⁵¹Ca in the f7/2–p3/2–p1/2–f5/2 shell model with a Gaussian force, spin 1/2

⁵¹Ca is modelled as eleven neutrons outside an inert ⁴⁰Ca core, in the finite basis of the orbits 0f7/2, 1p3/2, 1p1/2 and 0f5/2 at ε = 0, 2.1, 4 and 6.5 MeV. They interact only through the force v exp(−r₁₂²/(0.8 b)²), for oscillator orbitals of length b, with v = −32 MeV in spin singlets and 16 MeV in triplets. Bound E, the lowest of the 790 levels with spin I = 1/2.

Bounds are rounded outwards (lower ones down, upper ones up). Gaps come from the printed numbers, and each set of other percentages is rounded to sum to 100%, counting any unlisted rest.

Some diagonal elements of the interaction V, in MeV:
f7/2–f7/2, J = 0, 2, 4, 6: −1.26, −0.26, −0.09, −0.02
f7/2–p3/2, J = 2…5: −0.62, 0.10, −0.17, 0.27
f7/2–p1/2, J = 3, 4: 0.23, −0.25
p3/2–p3/2, J = 0, 2: −1.16, −0.17
p3/2–p1/2, J = 1, 2: 0.29, −0.64
p1/2–p1/2, J = 0: −0.43
Between J = 0 pairs in f7/2, p3/2, p1/2, f5/2, V ≈ [−1.26, −0.52, −0.42, −1.64; −0.52, −1.16, −1.03, −0.50; −0.42, −1.03, −0.43, −0.29; −1.64, −0.50, −0.29, −0.78].

Average over all determinants of (f7/2)⁸ (p3/2)³. Pair counts times means of the unrounded V are 28·(−0.1308) for f7/2–f7/2, 24·(−0.0300) for f7/2–p3/2 and 3·(−0.3361) for p3/2–p3/2. With Σε = 6.3, this centroid, taken without regard to spin, is 0.91.

H is the sum over 55 pairs of V + (ε₁ + ε₂)/10, whose lowest eigenvalues are at least −2.767 (J = 0), −1.594 (J = 2), −1.023 (J = 4) and −0.828 (J = 0). So E ≥ 55·(−2.767) ≥ −152.19. By Sasaki's bound one pair state holds at most (11 − 1)/2 = 5 pairs, so filling the multiplets gives E ≥ 5·(−2.767) + 25·(−1.594) + 25·(−1.023) ≥ −79.26.

Minimizing ⟨H⟩ over two-body density matrices that obey necessary conditions gives a lower bound. Coupled to good angular momentum, the matrix has 94 entries, with ⟨I²⟩ = 3/4. D, Q and G require ⟨O†O⟩ ≥ 0 for O = aa, a†a† and a†a, and T1 and T2 require ⟨O†O + OO†⟩ ≥ 0 for a†a†a† and a†a†a, in blocks labelled by the rank of O. Where a row's optimum clearly violates a block not yet imposed, one is named.
conditions | blocks, largest size | E ≥ | gap | violated eigenvalue | time
D | 7, 8 | −99.42 | 3097% | G(1): −5.6 | 50 ms
DQ | 14, 8 | −60.34 | 1894% | G(1): −3.5 | 70 ms
DG | 15, 13 | −1.20 | 75% | Q(2): −0.089 | 0.1 s
DQG | 22, 13 | −1.03 | 70% | T1(5/2): −0.065 | 0.1 s
+T1 | 31, 28 | −0.63 | 57% | T2(1/2): −0.019 | 0.3 s
+T2 | 41, 89 | −0.45 | 52% | – | 3 s
From above, diagonalization (15,666 states, 8 s) gives 1.23. So −0.45 ≤ E ≤ 1.23 MeV, with the lower bound from the +T2 row, whose own certificate isn't printed. Gaps to that upper bound are shares of 3.25 MeV, the depth of V's lowest eigenvalue.

In the trial state, the DQG certificate's squares make up its gap of 2.26 MeV (G 85%, D 11%, Q 4%). Of its 8 G blocks, these matter most. Listed, from unrounded values, are the lowest eigenvalue at the DQ optimum, the MeV lost if the block is dropped, its squares' value in the trial state, and the main transitions in its leading square.
block | eigenvalue | loss | value | transitions
(1) | −3.50 | 12 | 1.29 | 73% f5/2→f7/2, 8% f7/2→f7/2, 7% p1/2→p3/2
(3) | −3.50 | 0.53 | 0.21 | 37% f7/2→f7/2, 25% f5/2→f7/2, 13% f5/2→f5/2
(2) | −3.50 | 0.31 | 0.32 | 71% f5/2→f7/2, 8% f5/2→p3/2, 7% f5/2→p1/2
(4) | −2.26 | 0.069 | 0.06 | 50% f5/2→f7/2, 37% p1/2→f7/2, 8% f5/2→p3/2
(5) | −1.72 | 0.016 | 0.03 | 43% f5/2→f5/2, 31% f7/2→f7/2, 19% p3/2→f7/2

The orbits' occupations (uncertified), and the number of pairs in the fullest J = 0 state:
optimum | f7/2 | p3/2 | p1/2 | f5/2 | pairs
DQ | 5.00 | 2.00 | 1.00 | 3.00 | 22.41
DQG | 7.79 | 2.86 | 0.18 | 0.17 | 1.19
+T1 | 7.71 | 2.84 | 0.27 | 0.18 | 1.23
+T2 | 7.68 | 2.84 | 0.31 | 0.17 | 1.29
diagonalization | 7.85 | 2.05 | 0.99 | 0.11 | 1.18

With ⟨H⟩ ≤ 1.24 (just above the upper bound) added, the last rung proves that the lowest state has, on average, 6.62 to 8.00 nucleons in f7/2, 1.65 to 3.90 in p3/2, 0.00 to 1.42 in p1/2 and 0.00 to 0.93 in f5/2.